Density-matrix bounds for HAlAl as the Al2–H bond stretches, (5e, 7o)

The model geometry is linear, with these bond lengths in Å: Al1–Al2 2.68; Al2–H 1.62. From there Al2–H is set to r = 1.4, 1.62, 1.9, 2.3 and 2.8 Å, the pieces moving rigidly. At each point H is the Coulomb Hamiltonian of 5 electrons in the 7 natural orbitals of a ²B₂ CASSCF/cc-pVDZ solution, with 11 inner orbitals (7 a₁, 2 b₁, 2 b₂) kept full. This finite model is defined by its integrals in double precision, and its lower bounds say nothing about the continuum.

Orbitals at 1.62 Å (C2v labels; main atomic weights; outer means beyond the valence shells):
1 (a₁): σ(Al2–H); H 1s 54%, Al2 3p 32%
2 (a₁): σ on Al1; Al1 3s 79%, Al1 3p 17%
3 (b₂): π(Al1–Al2); Al2 3p 66%, Al1 3p 32%
4 (b₁): Al1 3pπ
5 (b₂): π*(Al1–Al2); Al1 3p 60%, Al2 3p 22%, non-valence 18%
6 (a₁): σ*(Al2–H); H 1s 41%, Al2 3p 27%
7 (b₁): outer π

E(r) is H's lowest doublet eigenvalue, in millihartree (mEh) from −484.342 hartree. The correlation energy will mean its depth below Φ, the high-spin determinant of these orbitals with most weight in that state. How do the lower bounds hold up along this path, and what do they prove about its shape?

Energy bounds are rounded outwards (lower ones down, upper ones up). The gaps and percentages that follow come from the printed numbers.

⟨H⟩ is linear in the one- and two-electron density matrices (the moments), so its minimum under conditions that every state obeys is a lower bound, here certified in interval arithmetic. The minimizing moments are called the optimum. With annihilators a, occupations n = a†a and their total N, ⟨B†B⟩ ≥ 0 for any linear combination B of monomials aa (D), a†a† (Q) or a†a (G). For aaa (T1) or a†aa (T2), the three-electron terms cancel in ⟨B†B + BB†⟩ ≥ 0. With S_z = S = 1/2, the sum rules are ⟨X(N↑ − 3)⟩ = ⟨X(N↓ − 2)⟩ = ⟨XS₊⟩ = 0 for X = 1 or a†a.

Full CI gives the trial state Ψ (²B₂), which is numerically exact, so the gaps below are the lower bounds' own slack.
r | natural occupations | weight of Φ | correlation energy | E ≤
1.4 Å | 1.97 1.89 1.00 0.07 0.04 0.02 0.01 | 0.93 | 46.9 | −33.631
1.62 Å | 1.97 1.89 1.00 0.07 0.04 0.03 0.01 | 0.93 | 47.4 | −47.149
1.9 Å | 1.95 1.89 1.00 0.07 0.05 0.04 0.00 | 0.92 | 50.0 | −35.653
2.3 Å | 1.91 1.88 1.00 0.10 0.06 0.04 0.00 | 0.90 | 58.0 | −5.390
2.8 Å | 1.90 1.73 1.00 0.26 0.06 0.04 0.00 | 0.82 | 77.7 | 25.769

Lower bounds, with each gap as a share of the correlation energy:
r | DQ | DQG | DQG+T1 | DQG+T1+T2
1.4 Å | −77.1 (93%) | −35.138 (3.2%) | −34.282 (1.4%) | −33.635 (0.0085%)
1.62 Å | −104.0 (120%) | −48.949 (3.8%) | −47.884 (1.6%) | −47.154 (0.011%)
1.9 Å | −133.7 (196%) | −37.94 (4.6%) | −36.481 (1.7%) | −35.660 (0.014%)
2.3 Å | −167.5 (280%) | −8.54 (5.4%) | −6.261 (1.5%) | −5.402 (0.021%)
2.8 Å | −155.4 (233%) | 21.09 (6.0%) | 24.445 (1.7%) | 25.739 (0.039%)
mean seconds | 0.3 | 0.6 | 1.3 | 7.2

Next is the DQG optimum, uncertified. An eigenvalue is the least value of a condition's mean square over B with coefficients of norm 1 (– if above −10⁻⁵).
r | DQG gap | largest difference from Ψ's occupations | T1 eigenvalue | T2 eigenvalue | gap closed by T1
1.4 Å | 1.507 | 0.0036 | −0.0041 | −0.0089 | 57%
1.62 Å | 1.800 | 0.0050 | −0.0060 | −0.012 | 59%
1.9 Å | 2.287 | 0.0072 | −0.011 | −0.019 | 64%
2.3 Å | 3.15 | 0.010 | −0.016 | −0.027 | 72%
2.8 Å | 4.679 | 0.023 | −0.022 | −0.036 | 72%

At 1.62 Å, Ψ has the leading weights |2210000⟩ 0.929, |2012000⟩ 0.032, |2010200⟩ 0.017 (digits are occupations of that point's natural orbitals, in order). The DQG optimum violates T2, for example on orbitals 2 [σ on Al1], 3 [π(Al1–Al2)], 5 [π*(Al1–Al2)] and 6 [σ*(Al2–H)]. Take B₁ = a†₆↑a₃↑a₂↓ and B₂ = a†₆↑a₆↓a₅↑ (braces are anticommutators).
rounded mean of | Ψ | DQG
{B₁†, B₁} = n₂↓n₃↑(1−n₆↑) + (1−n₂↓)(1−n₃↑)n₆↑ = n₆↑ + n₂↓n₃↑ − n₂↓n₆↑ − n₃↑n₆↑ | 0.933 | 0.939
{B₂†, B₂} = n₅↑(1−n₆↑)n₆↓ + (1−n₅↑)n₆↑(1−n₆↓) | 0.001 | 0.000
{B₁†, B₂} = [(1−n₆↑) + n₆↑]a†₂↓a†₃↑a₆↓a₅↑ = a†₂↓a†₃↑a₆↓a₅↑ | −0.018 | −0.065
In the last column B₂ has a mean square of about zero, which by Cauchy–Schwarz leaves no room for such a cross term. For B = B₁ + 9B₂, ⟨B†B + BB†⟩ = 0.939 + 81×0.000 − 18×0.065 = −0.231, against 0.690 in Ψ. Alone, this 2×2 block gives E ≥ −48.812, closing 7.6% of the gap.

That optimum also violates T1, for example on orbitals 2 [σ on Al1], 4 [Al1 3pπ] and 5 [π*(Al1–Al2)]. Take B₁ = a₅↑a₄↓a₄↑ and B₂ = a₅↑a₂↓a₂↑.
rounded mean of | Ψ | DQG
{B₁†, B₁} = n₄↑n₄↓n₅↑ + (1−n₄↑)(1−n₄↓)(1−n₅↑) = 1 − n₄↑ − n₄↓ − n₅↑ + n₄↑n₄↓ + n₄↑n₅↑ + n₄↓n₅↑ | 0.945 | 0.943
{B₂†, B₂} = n₂↑n₂↓n₅↑ + (1−n₂↑)(1−n₂↓)(1−n₅↑) | 0.033 | 0.030
{B₁†, B₂} = [n₅↑ + (1−n₅↑)]a†₄↑a†₄↓a₂↓a₂↑ = a†₄↑a†₄↓a₂↓a₂↑ | −0.176 | −0.177
In the last column the cross term's size exceeds the Cauchy–Schwarz limit √(0.943×0.030) = 0.168. For B = B₁ + 5B₂, ⟨B†B + BB†⟩ = 0.943 + 25×0.030 − 10×0.177 = −0.077, against 0.010 in Ψ. Alone, this 2×2 block gives E ≥ −48.824, closing 6.9% of the gap.

At 2.8 Å, where the DQG gap is largest in mEh, Ψ has the leading weights |2210000⟩ 0.815, |2012000⟩ 0.111, |0210200⟩ 0.020. The DQG optimum violates T1, for example on orbitals 1 [σ on Al1], 3 [π(Al1–Al2)], 4 [σ*(Al2–H)], 5 [Al1 3pπ] and 6 [π*(Al1–Al2)]. Take B₁ = a₅↑a₄↑a₃↑ and B₂ = a₆↑a₅↑a₁↑.
rounded mean of | Ψ | DQG
{B₁†, B₁} = n₃↑n₄↑n₅↑ + (1−n₃↑)(1−n₄↑)(1−n₅↑) = 1 − n₃↑ − n₄↑ − n₅↑ + n₃↑n₄↑ + n₃↑n₅↑ + n₄↑n₅↑ | 0.007 | 0.005
{B₂†, B₂} = n₁↑n₅↑n₆↑ + (1−n₁↑)(1−n₅↑)(1−n₆↑) | 0.002 | 0.002
{B₁†, B₂} = −[n₅↑ + (1−n₅↑)]a†₃↑a†₄↑a₆↑a₁↑ = −a†₃↑a†₄↑a₆↑a₁↑ | −0.001 | −0.010
In the last column the cross term's size exceeds the Cauchy–Schwarz limit √(0.005×0.002) = 0.003. For B = B₁ + B₂, ⟨B†B + BB†⟩ = 0.005 + 0.002 − 2×0.010 = −0.013, against 0.007 in Ψ. Alone, this 2×2 block gives E ≥ 21.14, closing 1.1% of the gap.

That optimum also violates T2, for example on orbitals 2 [σ(Al2–H)], 3 [π(Al1–Al2)], 4 [σ*(Al2–H)] and 6 [π*(Al1–Al2)]. Take B₁ = a†₂↓a₆↑a₃↓ and B₂ = a†₄↑a₆↑a₃↑.
rounded mean of | Ψ | DQG
{B₁†, B₁} = (1−n₂↓)n₃↓n₆↑ + n₂↓(1−n₃↓)(1−n₆↑) = n₂↓ − n₂↓n₃↓ − n₂↓n₆↑ + n₃↓n₆↑ | 0.844 | 0.834
{B₂†, B₂} = n₃↑(1−n₄↑)n₆↑ + (1−n₃↑)n₄↑(1−n₆↑) | 0.026 | 0.010
{B₁†, B₂} = [n₆↑ + (1−n₆↑)]a†₃↓a†₄↑a₃↑a₂↓ = a†₃↓a†₄↑a₃↑a₂↓ | −0.090 | −0.127
In the last column the cross term's size exceeds the Cauchy–Schwarz limit √(0.834×0.010) = 0.091. For B = B₁ + 5B₂, ⟨B†B + BB†⟩ = 0.834 + 25×0.010 − 10×0.127 = −0.186, against 0.594 in Ψ. Alone, this 2×2 block gives E ≥ 21.13, closing 0.9% of the gap.

One point's lower bound and another's upper bound enclose E(2.8 Å) − E(1.62 Å), which the trial energies put at 72.918.
conditions | at least | at most | width over that
DQG | 21.09 − (−47.149) = 68.239 | 25.769 − (−48.949) = 74.718 | 8.9%
DQG+T1 | 24.445 − (−47.149) = 71.594 | 25.769 − (−47.884) = 73.653 | 2.8%
DQG+T1+T2 | 25.739 − (−47.149) = 72.888 | 25.769 − (−47.154) = 72.923 | 0.048%
DQG proves that 1.62 Å is the lowest of these points in this orbital space, whereas DQ cannot rule out 1.4 Å, 1.9 Å, 2.3 Å or 2.8 Å.